Sums of squares for the Ising chain with a Dzyaloshinskii–Moriya term

Each site n ∈ ℤ has a spin ½, with Pauli matrices Xₙ, Yₙ, Zₙ, and

H = Σₙ [−XₙXₙ₊₁ + 0.5 ZₙXₙ₊₁ − 0.5 XₙZₙ₊₁ − Zₙ].

Bound the ground-state energy per site, e, by writing H as a constant plus squares.

Bounds are rounded outwards (lower ones down, upper ones up), but values after ≈ are rounded to the nearest. Gaps come from the printed numbers.

Term by term, e ≥ −3. Anticommuting terms do better, with a term shared among its translates where that helps: (−X₁X₂ + 0.5Z₁X₂ − Z₂)² = 2.25 and (−0.25X₁Z₂ − 0.25X₂Z₃)² = 0.125, so e ≥ −1.5 − √0.125 ≥ −1.854.

A square A†A has a nonnegative mean, and a Pauli string's lies in [−1, 1]. Write ≃ for equality once summed over translates.
A = 3 − 2Z₂ − X₁X₂ − X₁Z₂ − X₂X₃ + Z₂X₃ has A†A = 17 + 4X₁ − 12Z₂ − 4X₃ − 6X₁X₂ − 6X₁Z₂ − 6X₂X₃ + 6Z₂X₃ ≃ 17 − 12Z₁ − 12X₁X₂ − 6X₁Z₂ + 6Z₁X₂.
The summand of H is then ≃ (1/12) A†A − 17/12, so e ≥ −17/12 ≈ −1.4167.

A better choice:
B = 2 − Z₁ − X₁X₂ − X₁Z₂X₃ has B†B = 7 − 4Z₁ − 4X₁X₂ − 4X₁Z₂X₃.
C = 12 + 3X₁ − 8Z₂ − 3X₃ − 5X₁X₂ − 4X₁Z₂ − 5X₂X₃ + 4Z₂X₃ has C†C = 308 + 136X₁ − 240Z₂ − 136X₃ − 120X₁X₂ − 144X₁Z₂ − 120X₂X₃ + 144Z₂X₃ + 48X₁Z₂X₃ ≃ 308 − 240Z₁ − 240X₁X₂ − 144X₁Z₂ + 144Z₁X₂ + 48X₁Z₂X₃.
The summand of H is then ≃ (1/24) B†B + (1/288) C†C − 49/36, so e ≥ −49/36 ≈ −1.3611.

Matrix-product states of bond dimension χ give e ≤ −1.2725 (χ = 2), −1.2732 (χ = 4) and −1.2733 (χ = 8 to 32). From its unrounded means, the best has ⟨B†B⟩ = 1.066 and ⟨C†C⟩ = 12.5. With their weights these contribute 0.0444 + 0.0434 = 0.0878, which up to rounding is its excess over −49/36. The best product state found has −1.2500, which puts the correlation energy at about 0.0233. Gaps to −1.2733 below are fractions of that.

A semidefinite program finds the best squares built from all strings, of limited length, in a window of sites, with leftover terms of H bounded by their size:

most factors | most sites spanned | window | strings | e ≥ | gap | time
1 | 1 | 4 | 13 | −1.618 | 15× | 0.02 s
1 | 1 | 12 | 37 | −1.614 | 15× | 0.03 s
2 | 2 | 4 | 40 | −1.307 | 145% | 0.04 s
2 | 2 | 10 | 112 | −1.286 | 55% | 0.4 s
2 | 3 | 6 | 100 | −1.28801 | 63% | 0.3 s
3 | 3 | 4 | 112 | −1.307 | 145% | 0.2 s
3 | 3 | 6 | 208 | −1.288 | 63% | 2 s
2 | 3 | 10 | 184 | −1.2811 | 33% | 3 s

So −1.2811 ≤ e ≤ −1.2733. The lower bound comes from the row (2, 3, 10), by a separate certificate that is not printed. The row (2, 2, 10) falls from −1.286 to −1.294 when the squares may not use Xₙ anywhere, −1.290 without Yₙ, −1.288 without XₙXₙ₊₁, −1.287 without Zₙ, −1.287 without XₙZₙ₊₁, −1.287 without ZₙXₙ₊₁, −1.287 without XₙYₙ₊₁ and −1.287 without the identity. Other strings, which it uses no more than these, were not tested.

uncertified mean | best row's optimum | trial state
XₙXₙ₊₁ | 0.647 | 0.634
ZₙXₙ₊₁ | −0.004 | −0.003
XₙZₙ₊₁ | 0.004 | −0.003
Zₙ | 0.630 | 0.639
XₙZₙ₊₁Xₙ₊₂ | 0.234 | 0.210